Choosing moments to bound the energy of a seven-site cluster with 10 bonds in the attractive Hubbard model

The seven sites have one orbital each, and the 10 bonds are 1–2–…–7, 1–6, 2–6, 2–7 and 4–7. The Hamiltonian is H = −t Σ hᵢⱼ + U Σ nᵢ↑nᵢ↓, where hᵢⱼ = Σσ (c†ᵢσ cⱼσ + h.c.) hops along a bond. Here t = −1 and U = −2, so energies are in units of |t|.

E₀ is the lowest energy of this finite lattice model with nine electrons. Which of nine families of constraints raise a lower bound on it most?

Bounds are rounded outwards (lower ones down, upper ones up), and in the table of candidates, shares between 1.5% and 2% are rounded down. Unless stated otherwise, gaps and percentages come from the printed numbers.

The one-electron levels are −2.376, −1.618, −0.834, 0, 0.618, 1.157 and 3.053, so nine free electrons leave an open shell, with one in the orbital at 0.618, at a total of −9.04. With the interaction, the best determinant found gives E₀ ≤ −14.8762, and a Lanczos vector of spin 1/2 over 735 determinants gives E₀ ≤ −15.1424. Their difference, 0.2662, serves as the correlation energy.

A ground state chosen with total Sᶻ = ½ makes the matrix ⟨A†B⟩ positive semidefinite for A, B in any list of operators, and has ⟨A†(Σnᵢ − 9)⟩ = ⟨A†(Sᶻ − ½)⟩ = 0, so the least ⟨H⟩ under these conditions is a lower bound. The first list has 1, cᵢσ, nᵢ, nᵢ↑nᵢ↓, cᵢ↑cᵢ↓, the spins Sᵢ and their adjoints. Averaging over the symmetry (2↔6, 3↔5) leaves 178 unknown moments, and the bound is −17.0382, which up to rounding is the free value plus U for four pairs. No state has the optimal moments found. They make site 4 empty, single and double with probabilities p₀ = 0.515, p₁ = 0.000 and p₂ = 0.485, for which Cauchy–Schwarz limits √(⟨h₃₄⟩² + ⟨h₄₅⟩² + ⟨h₄₇⟩²) to √(8p₁)(√p₀ + √p₂) = 0.00, yet they have √(1.172² + 1.172² + 0.772²) = 1.83.

At site 4 the equations of motion are
  [c₄↑, H] = c₃↑ + c₅↑ + c₇↑ − 2n₄↓c₄↑,
  [n₄↓c₄↑, H] = −2n₄↓c₄↑ + (n₄↓c₃↑ − S⁻₄c₃↓ + c†₃↓c₄↑c₄↓) + (n₄↓c₅↑ − S⁻₄c₅↓ + c†₅↓c₄↑c₄↓) + (n₄↓c₇↑ − S⁻₄c₇↓ + c†₇↓c₄↑c₄↓).
They suggest some of these nine candidates, each taken together with adjoints, spin-rotated images and i ↔ j:
- Hubbard operators: nᵢ↓cᵢ↑ on the 7 sites
- bond hops: c†ᵢσ cⱼσ′ on the 10 bonds
- spin-dressed electrons: Sᶻᵢcⱼ↑ + S⁻ᵢcⱼ↓ on the 10 bonds
- pair-dressed holes: c†ⱼ↓cᵢ↑cᵢ↓ on the 10 bonds
- spin-3/2 operators: S⁺ᵢcⱼ↓ on the 10 bonds
- exchange operators: Sᵢ·Sⱼ on the 10 bonds
- distant pair dressings: c†ₖ↓cᵢ↑cᵢ↓ on the 10 pairs i, k two bonds apart
- distant pairs: cᵢσ cₖσ′ on the 10 pairs i, k two bonds apart
- two-site density matrices: ρ ⪰ 0 on the 10 bonds

Each round tries every candidate left. The table gives the share of the remaining gap that it closes, and the best is kept. A row ends when its family is kept. We stop after six rounds. Figures for sets whose bounds aren't printed use unrounded values.

candidate | round 1 | round 2 | round 3 | round 4 | round 5 | round 6
Hubbard operators | 81%
bond hops | 64% | 5% | 24% | 28% | 25%
spin-dressed electrons | 45% | 23% | 21% | 37%
pair-dressed holes | 0% | 29% | 36%
spin-3/2 operators | 1.5% | 1% | 5% | 9% | 20% | 16%
exchange operators | 0% | 0% | <0.1% | 0% | 0% | 1%
distant pair dressings | 0% | 30%
distant pairs | 0% | 0% | 11% | 3% | 1% | 3%
two-site density matrices | 37% | 3% | 10% | 10% | 10% | 5%

round | added | moments | largest block | seconds for the kept set | E₀ ≥ | gap/correlation energy
1 | Hubbard operators | 252 | 14 | 0.08 | −15.5030 | 135%
2 | distant pair dressings | 605 | 21 | 0.5 | −15.3955 | 95%
3 | pair-dressed holes | 1254 | 32 | 1.6 | −15.3055 | 61%
4 | spin-dressed electrons | 2025 | 43 | 4.7 | −15.2452 | 39%
5 | bond hops | 2232 | 43 | 6.9 | −15.2200 | 29%
6 | spin-3/2 operators | 3045 | 54 | 17 | −15.2076 | 24%

The distant pair dressings work together with the Hubbard operators: they raise the bound by under 0.001 in round 1, but by 0.1075 in round 2. Once the Hubbard operators are in, the gain from bond hops falls from 1.210 to 0.019. Leaving one family out of the final set multiplies its gap by 3.8 (Hubbard operators), 1.93 (distant pair dressings), 1.86 (pair-dressed holes), 1.61 (spin-dressed electrons), 1.27 (bond hops) and 1.19 (spin-3/2 operators).

Here are some uncertified moments of the optima found, beside the symmetry-averaged trial state's. Spin correlations are left out where the energy needn't fix them yet.

moment | round 1 | round 2 | round 6 | trial state
⟨n₁⟩ | 1.411 | 1.419 | 1.434 | 1.451
⟨n₂⟩ | 1.206 | 1.196 | 1.194 | 1.182
⟨n₃⟩ | 1.292 | 1.316 | 1.303 | 1.323
⟨n₄⟩ | 1.028 | 0.981 | 0.934 | 0.857
⟨n₇⟩ | 1.567 | 1.578 | 1.637 | 1.682
⟨n₁↑n₁↓⟩ | 0.589 | 0.579 | 0.571 | 0.570
⟨n₂↑n₂↓⟩ | 0.434 | 0.420 | 0.400 | 0.382
⟨n₃↑n₃↓⟩ | 0.509 | 0.513 | 0.477 | 0.466
⟨n₄↑n₄↓⟩ | 0.338 | 0.313 | 0.280 | 0.233
⟨n₇↑n₇↓⟩ | 0.663 | 0.670 | 0.693 | 0.721
⟨h₁₂⟩ | −1.001 | −1.011 | −1.031 | −1.066
⟨h₂₃⟩ | −0.733 | −0.703 | −0.676 | −0.637
⟨h₂₆⟩ | −0.867 | −0.879 | −0.929 | −0.974
⟨h₂₇⟩ | −0.718 | −0.710 | −0.711 | −0.694
⟨h₃₄⟩ | −1.035 | −1.044 | −1.079 | −1.129
⟨S₁·S₂⟩ | – | – | −0.076 | −0.084
⟨S₂·S₃⟩ | – | – | −0.026 | −0.020
⟨S₂·S₆⟩ | – | – | −0.061 | −0.066
⟨S₂·S₇⟩ | – | – | −0.038 | −0.039

The mean occupations per one-electron orbital, each rounded on its own, are:

level | round 1 | round 2 | round 6 | trial state
−2.376 | 1.991 | 1.988 | 1.980 | 1.979
−1.618 | 1.981 | 1.976 | 1.975 | 1.978
−0.834 | 1.945 | 1.929 | 1.946 | 1.953
0.000 | 1.817 | 1.851 | 1.908 | 1.960
0.618 | 0.920 | 0.969 | 0.969 | 1.006
1.157 | 0.326 | 0.255 | 0.191 | 0.090
3.053 | 0.021 | 0.033 | 0.030 | 0.034

With the multipliers checked in interval arithmetic, the families kept give −15.2076 ≤ E₀ ≤ −15.1424. For other values of U, here is the bracket with the first list and Hubbard operators, and the share of it that one more family closes.

U | −8 | 1 | 2 | 4 | 8 | 16
E₀ ≤ | −36.484 | −6.255 | −3.643 | 1.191 | 10.039 | 26.675
E₀ ≥ | −37.896 | −6.349 | −3.925 | 0.540 | 8.973 | 25.319
bond hops | 2% | 4% | 2% | 2% | 2% | 3%
spin-dressed electrons | 13% | 54% | 56% | 60% | 62% | 62%
pair-dressed holes | 24% | 26% | 19% | 15% | 10% | 6%
spin-3/2 operators | 3% | 6% | 4% | 3% | 2% | 1%
exchange operators | 0% | 0% | 0% | 0% | 0% | 0%
distant pair dressings | 17% | 25% | 19% | 14% | 10% | 5%
distant pairs | 0% | 0% | 0% | 0.3% | 0.5% | 0.2%
two-site density matrices | 16% | 5% | 4% | 6% | 11% | 18%